Testing second-order perturbation theory for a quartic single well

(a) A particle on the line has H = −d²/dx² + V with V = x⁴ − 2x³/5 + x² + x/5 (ħ²/2m = 1). E₀ is its lowest energy. Let C be the energy through second order in P = x⁴ − 2x³/5 + x/5. First order is too high and the second-order term is negative, which suggests E₀ ≥ C. Prove or refute this.
(b) As in (a), with V = x⁴ − 2x³/5 + x² + 4x/5 and P = x⁴ − 2x³/5 + 4x/5.

Bounds are rounded outwards (lower ones down, upper ones up), and in the proof C is rounded towards E₀. Gaps and percentages come from the rounded numbers as printed.

(a) Without P the state is φ = e^(−x²/2), at energy 1. Averaging over the normalized φ², x is Gaussian with mean 0 and variance 1/2, so ⟨x⟩ = 0, ⟨x²⟩ = 1/2, ⟨x³⟩ = 0, ⟨x⁴⟩ = 3/4, ⟨x⁵⟩ = 0, ⟨x⁶⟩ = 15/8, ⟨x⁷⟩ = 0 and ⟨x⁸⟩ = 105/16. Then the first order is ⟨x⁴ − 2x³/5 + x/5⟩ = 3/4. The correction gφ solves −g″ + 2xg′ = −x⁴ + 2x³/5 − x/5 + 3/4, and matching powers gives g = −x⁴/8 + x³/15 − 3x²/8 + x/10. The second order is
  ⟨g(P − 3/4)⟩ = ⟨−x⁸/8 + 7x⁷/60 − 241x⁶/600 + 9x⁵/40 + 161x⁴/2400 − x³/8 + 241x²/800 − 3x/40⟩ = −105/128 − 241/320 + 161/3200 + 241/1600 = −549/400
so C = 1 + 3/4 − 549/400 = 151/400 < 0.378.

For real W(x), integrating ‖ψ′ + Wψ‖² by parts gives H = A†A + U, with A = d/dx + W and U = V + W′ − W². As A†A ≥ 0, E₀ ≥ inf U, and a number lies under U if the difference can be written with no negative term. With W = ax, U = x⁴ − 2x³/5 + (1 − a²)x² + x/5 + a, and inf U is largest near a = 1.38. For W = 4x/3,
  W′ = 4/3 and W² = 16x²/9
  U = x⁴ − 2x³/5 − 7x²/9 + x/5 + 4/3
  U − 13/12 = x⁴ − 2x³/5 − 7x²/9 + x/5 + 1/4 = (x² − x/5 − 1/2)² + 41x²/225 ≥ 0
so E₀ ≥ 13/12 > 1.083. That exceeds C, so the claim is true here.

Upper bound. The mean energy of any trial state is at least E₀. Take ψ = φ = e^(−5x²/6), so that ψ′/φ = −5x/3. Averaging over the normalized φ², x is Gaussian with mean 0 and variance 3/10, so ⟨x⟩ = 0, ⟨x²⟩ = 3/10, ⟨x³⟩ = 0 and ⟨x⁴⟩ = 27/100. Then
  kinetic = ⟨25x²/9⟩ = 5/6
  potential = ⟨x⁴ − 2x³/5 + x² + x/5⟩ = 27/100 + 3/10 = 57/100
and E₀ ≤ 5/6 + 57/100 = 421/300 < 1.404.

So 1.083 ≤ E₀ ≤ 1.404, a gap of 23% of the zero-point energy (1.40). Numerically (uncertified) E₀ ≈ 1.3890. On the same scale the lower bound misses it by 22%, and the upper by 1.1%. C = 0.3775 lies below the numerical E₀ by 72% of that scale.

(b) Without P the state is φ = e^(−x²/2), at energy 1. Averaging over the normalized φ², x is Gaussian with mean 0 and variance 1/2, so ⟨x⟩ = 0, ⟨x²⟩ = 1/2, ⟨x³⟩ = 0, ⟨x⁴⟩ = 3/4, ⟨x⁵⟩ = 0, ⟨x⁶⟩ = 15/8, ⟨x⁷⟩ = 0 and ⟨x⁸⟩ = 105/16. Then the first order is ⟨x⁴ − 2x³/5 + 4x/5⟩ = 3/4. The correction gφ solves −g″ + 2xg′ = −x⁴ + 2x³/5 − 4x/5 + 3/4, and matching powers gives g = −x⁴/8 + x³/15 − 3x²/8 − x/5. The second order is
  ⟨g(P − 3/4)⟩ = ⟨−x⁸/8 + 7x⁷/60 − 241x⁶/600 − 3x⁵/20 + 109x⁴/480 − 7x³/20 + 97x²/800 + 3x/20⟩ = −105/128 − 241/320 + 109/640 + 97/1600 = −537/400
so C = 1 + 3/4 − 537/400 = 163/400 < 0.408.

With W = ax, U = x⁴ − 2x³/5 + (1 − a²)x² + 4x/5 + a, and inf U is largest near a = 1.25. For W = x,
  W′ = 1 and W² = x²
  U = x⁴ − 2x³/5 + 4x/5 + 1
  U − 57/80 = x⁴ − 2x³/5 + 4x/5 + 23/80 = (x + 1/2)²[(x − 7/10)² + 33/50] ≥ 0
so E₀ ≥ 57/80 > 0.712. That exceeds C, so the claim is true here.

Upper bound. Take ψ = φ = e^(−4(x + 1/20)²/5), so that ψ′/φ = −8x/5 − 2/25. Averaging over the normalized φ², x is Gaussian with mean −1/20 and variance 5/16, so ⟨x⟩ = −1/20, ⟨x²⟩ = 63/200, ⟨x³⟩ = −47/1000 and ⟨x⁴⟩ = 23813/80000. Then
  kinetic = ⟨64x²/25 + 32x/125 + 4/625⟩ = 504/625 − 8/625 + 4/625 = 4/5
  potential = ⟨x⁴ − 2x³/5 + x² + 4x/5⟩ = 23813/80000 + 47/2500 + 63/200 − 1/25 = 47317/80000
and E₀ ≤ 4/5 + 47317/80000 < 1.392.

So 0.712 ≤ E₀ ≤ 1.392, a gap of 45% of the zero-point energy (1.50). Numerically (uncertified) E₀ ≈ 1.3703. On the same scale the lower bound misses it by 44%, and the upper by 1.4%. C = 0.4075 lies below the numerical E₀ by 64% of that scale.